The order of the low levels of two electrons on charges 2 and 1/2 at R = 0.8 bohr

Two electrons move in the continuum around fixed point charges: X(1) and X(2) are a distance R apart, where R = 0.8. In atomic units Ĥ = h₁ + h₂ + 1/r₁₂, with h = −∇²/2 − 2/r_X(1) − (1/2)/r_X(2). Energies omit the Coulomb energy among the centres, 1/0.8 = 1.25. The point group is C∞v, of whose rotations about the z axis only multiples of 45° are used to sort the states. Levels are numbered 1¹Σ⁺, 2¹Σ⁺, … in each sector. How much of their order can be proved?

Bounds are rounded outwards (lower ones down, upper ones up). Gaps come from the printed numbers.

The states of h below −0.17 are counted by the eigenvalues above 1 of its Birman–Schwinger kernel. Expanding that in 1300 Sturmians, with a bound on the rest, shows that eigenvalue number 31 is at most 0.87, so there are only 30: 10×σ + 6×π + 3×δ + φ. Gaussian orbitals |i⟩ approximate those, and 5×σ + 3×π + δ more allow for correlation. Bounds on their residuals prove h ≥ Σ eᵢ|i⟩⟨i| − 0.17(1 − P), where P projects on all 43. These are the main ones used below, with their radius about the centre of charge, their mean inverse distance from each kind of centre (which shows where they sit) and their e:

orbital | √⟨r²⟩ | ⟨1/r_X(1)⟩ | ⟨1/r_X(2)⟩ | e
1σ | 0.819 | 2.06 | 1.24 | −2.5874
2σ | 2.08 | 0.68 | 0.78 | −0.8348
1π | 2.27 | 0.59 | 0.56 | −0.7553
3σ | 2.83 | 0.56 | 0.44 | −0.7071

Without repulsion a configuration has its bare energy, the sum of its e. A state with an electron outside P is only known to lie above −2.5874 − 0.17 = −2.7574, a ceiling on every bound from these orbitals. Bazley's projection restores part of the repulsion: by Cauchy–Schwarz, 1/r₁₂ is at least the operator that is (Q r₁₂ Q)⁻¹ on a set Q of configurations and 0 elsewhere, so that replacement lowers every level. Here Q holds all 1849 products, and the true Ĥ in the same space gives upper bounds (19 s). Each gap is relative to the level's distance below the one-electron ion at −2.587.

level | leading configuration (uncertified) | its bare energy | lower | upper | gap
1¹Σ⁺ | (1σ)² 94% | −2.5874 − 2.5874 = −5.1748 | −4.051 | −3.998 | 3.8%
1³Σ⁺ | 1σ 2σ 61% | −2.5874 − 0.8348 = −3.4222 | −2.942 | −2.938 | 1.1%
2³Σ⁺ | 1σ 3σ 61% | −2.5874 − 0.7071 = −3.2945 | −2.903 | −2.899 | 1.3%
2¹Σ⁺ | 1σ 2σ 52% | −2.5874 − 0.8348 = −3.4222 | −2.892 | −2.883 | 3.0%
1³Π | 1σ 1π 82% | −2.5874 − 0.7553 = −3.3427 | −2.888 | −2.884 | 1.3%
3¹Σ⁺ | 1σ 3σ 55% | −2.5874 − 0.7071 = −3.2945 | −2.871 | −2.863 | 2.9%
1¹Π | 1σ 1π 70% | −2.5874 − 0.7553 = −3.3427 | −2.863 | −2.857 | 2.2%

The same calculation puts every other level at −2.758 or above, so exactly 3·1 + 1·2 + 2·3 + 1·6 = 17 states lie lower, counting each level's spin and spatial degeneracy. The proved order is 1¹Σ⁺ < 1³Σ⁺ < 2³Σ⁺ < {2¹Σ⁺, 1³Π} < {3¹Σ⁺, 1¹Π}, with overlapping enclosures in braces. Repulsion puts 2³Σ⁺ below 2¹Σ⁺, although 1σ 3σ starts 0.1277 above 1σ 2σ.

Separate Temple–Lehmann bounds with correlated Gaussians narrow 1¹Σ⁺ to [−4.00309099, −4.00308139], 1³Σ⁺ to [−2.939520, −2.939150] and 1³Π to [−2.885053, −2.884905].

Where one configuration makes up at least half of both a triplet and a singlet of the same symmetry, the best of these enclosures test Hund's rule. The means are those of the pure configuration in each spin:

configuration | levels | ⟨r₁₂⟩ | ⟨1/r₁₂⟩ | singlet − triplet | lower level
1σ 2σ | 1³Σ⁺, 2¹Σ⁺ | 2.15, 1.96 | 0.559, 0.702 | [0.047150, 0.056520] | triplet
1σ 3σ | 2³Σ⁺, 3¹Σ⁺ | 2.74, 2.69 | 0.430, 0.526 | [0.028, 0.040] | triplet
1σ 1π | 1³Π, 1¹Π | 2.29, 2.13 | 0.526, 0.621 | [0.021905, 0.028053] | triplet